Ground-state conditions on ⟨Z⟩ for the spin-1/2 XYZ model in a field on the square lattice, η = 0.5, Δ = 0.2, h = 1.2

Spins 1/2 with Pauli matrices X, Y, Z sit on the infinite square lattice. Its 2D cell has one site (A), and A(1,0) is A shifted by (1,0) cells. Each cell's two bonds are equivalent, with J = 1: A–A(1,0), A–A(0,1).
H = Σ J (XᵢXⱼ + η YᵢYⱼ + Δ ZᵢZⱼ) − h Σ Zᵢ counts each bond once, with η = 0.5, Δ = 0.2 and h = 1.2. Bound m, the mean of ⟨Z⟩ over the sites, from both sides, for every periodic state that has the least energy per site, e.

Bounds and ranges are rounded outwards (lower ends down, upper ends up). Widths and percentages come from the printed numbers.

Let x be the mean of ⟨XX⟩ over the bonds, y that of ⟨YY⟩ over the bonds, z that of ⟨ZZ⟩ over the bonds and m that of ⟨Z⟩ over the sites. Then e = 2x + y + 0.4 z − 1.2 m. A ground state is stationary, ⟨[H, O]⟩ = 0 for any local O. It is also stable, ⟨P†[H, P]⟩ ≥ 0, as no local operator P can lower its energy (Bratteli–Kishimoto–Robinson). Both conditions are linear in the state, so they survive averaging over symmetries.

Call A site 0 and its neighbours A(1,0), A(−1,0), A(0,1), A(0,−1) sites 1 to 4. Then
  [H, X₀]/2i = −1.2 Y₀ + 0.2 Y₀Z₁ + 0.2 Y₀Z₂ + 0.2 Y₀Z₃ + 0.2 Y₀Z₄ − 0.5 Z₀Y₁ − 0.5 Z₀Y₂ − 0.5 Z₀Y₃ − 0.5 Z₀Y₄
  [H, Y₀]/2i = 1.2 X₀ − 0.2 X₀Z₁ − 0.2 X₀Z₂ − 0.2 X₀Z₃ − 0.2 X₀Z₄ + Z₀X₁ + Z₀X₂ + Z₀X₃ + Z₀X₄
For P = aX₀ + ibY₀, stability reads a²(1.2 m − 0.8 z − 2y) + 2ab(−1.2 + 0.8 m) + b²(1.2 m − 0.8 z − 4x) ≥ 0 for all real a and b. In particular a = ±b gives 4m − 1.6 z − 2y − 4x − 2.4 ≥ 0 and 0.8 m − 1.6 z − 2y − 4x + 2.4 ≥ 0.
Stationarity of Y₀X₁, with equivalent strings merged and A(2,0) as site 5 and A(1,1) as site 6, is
  0.5 m + 1.2 x − 1.2 y − 0.2 ⟨X₀X₁Z₂⟩ − 0.4 ⟨X₀X₁Z₃⟩ + 0.2 ⟨Y₀Y₁Z₅⟩ + 0.4 ⟨Y₀Y₁Z₆⟩ − 0.5 ⟨Y₀Z₁Y₅⟩ − ⟨Y₀Z₁Y₆⟩ + ⟨Z₀X₁X₂⟩ + 2⟨Z₀X₁X₃⟩ = 0.

Any state bounds e from above. These repeat a unit along the given cell vectors, perhaps with commuting or disjoint gates on top, so that interval arithmetic can evaluate them on the infinite lattice.
optimized unit | repeated by | e ≤
two unentangled spins | (1,1) (1,−1) | −2.15 + 10⁻⁶
two spins with 4 commuting gates exp(−iθSᶻSᶻ), one a bond, in local axes | (1,1) (1,−1) | −2.2133
one 16-site cluster | (4,0) (0,4) | −2.1995
one 16-site cluster joined by three 4-site gates | (4,0) (0,4) | −2.2163

The matrix ⟨P†Q⟩ over any list of operators is positive semidefinite in every state. A ground state averaged over symmetries keeps its energy, so entries can be equated under translations and 8 point operations, and many vanish or coincide by spin symmetries and time reversal. Optimizing over the remaining entries, or moments, is a semidefinite program, whose dual certificate is verified in interval arithmetic. The list is centred on A, with 1 included, and reach is the sum of an operator's sites' distances from the centre, in bonds. This positivity uses X, Y, Z to reach 3 (75); H's own bond strings to reach 5 (108); other Pauli strings on bonds to reach 3 (96); products of spins two steps apart to reach 2 (126). Stability uses X, Y, Z to reach 3 (75); bond strings to reach 1 (36). The equations come from those short products O of two listed operators whose commutator needs no new moment. Each row minimizes and maximizes m, and also e where no trial energy is assumed.
row | constraints | moments | equations | m | width, of the possible 2 | e | seconds for m
1 | positivity, and e at most the unentangled state's | 938 | 0 | 0.054 to 0.393 | 17% | ≥ −2.2235 | 4
2 | positivity, and e at most the best trial state's | 938 | 0 | 0.169 to 0.275 | 5.3% | ≥ −2.2235 | 3
3 | positivity and stationarity, with no trial state | 938 | 35 | −0.929 to 0.950 | 94% | −2.2231 to 2.2320 | 3
4 | row 3, and stability for P on one site | 938 | 35 | −0.199 to 0.950 | 57% | −2.2231 to −0.8000 | 3
5 | row 3, and stability for sums of one-site operators | 990 | 42 | −0.077 to 0.692 | 38% | −2.2231 to −0.8040 | 4
6 | row 5, with bond strings in those sums | 1230 | 66 | −0.011 to 0.642 | 33% | −2.2231 to −0.9420 | 5
7 | row 6 without stationarity | 1230 | 0 | −0.029 to 0.647 | 34% | −2.2235 to −0.9321 | 5
8 | row 6, and e at most the best trial state's | 1230 | 66 | 0.205 to 0.241 | 1.8% | ≥ −2.2231 | 6
9 | row 8 with longer lists | 3418 | 169 | 0.214 to 0.235 | 1.1% | ≥ −2.2198 | 60

Row 9 takes X, Y, Z to reach 6 (255); three-spin products to reach 2 (162) for positivity and X, Y, Z to reach 5 (183) for stability. The trial energy alone (row 2) leaves a window of 0.106, stability and stationarity alone (row 6) leave 0.653, and together (row 8) they leave 0.036. With no wavefunction at all, the conditions prove e ≤ −0.9420, which is weaker than even the unentangled state.

The rows' certificates aren't printed. Row 9 gives the best lower bound on e, and a trial state the best upper one. So −2.2198 ≤ e ≤ −2.2163, which is 0.0663 to 0.0698 below the unentangled state's −2.15. Diagonalizing 16 sites with periods (4,0) (0,4) gives an uncertified −2.2175.
The result is 0.214 ≤ m ≤ 0.235, from row 9. The unentangled state has 0.250, which is ruled out, and the best trial state has 0.225. Row 8 also bounds other symmetry-averaged means:
mean | proved range
x | −0.914 to −0.886
y | −0.147 to −0.102
z | −0.077 to −0.037
XX on A–A(1,1) (2 steps apart) | 0.874 to 0.909
XX on A–A(2,0) (2 steps apart) | 0.870 to 0.909
XX on A–A(2,1) (3 steps apart) | −0.910 to −0.866

At other fields, row 6 needs no trial state to give:
h | m | e | width of e's range, relative to its lower end
0.45 | −0.214 to 0.453 | −2.1101 to −0.5427 | 74%
0.7 | −0.146 to 0.514 | −2.1359 to −0.6298 | 71%
0.95 | −0.080 to 0.577 | −2.1736 to −0.7627 | 65%
1.45 | 0.068 to 0.702 | −2.2847 to −1.1485 | 50%
1.7 | 0.157 to 0.744 | −2.3586 to −1.3726 | 42%
2.2 | 0.338 to 0.813 | −2.5441 to −1.8478 | 27%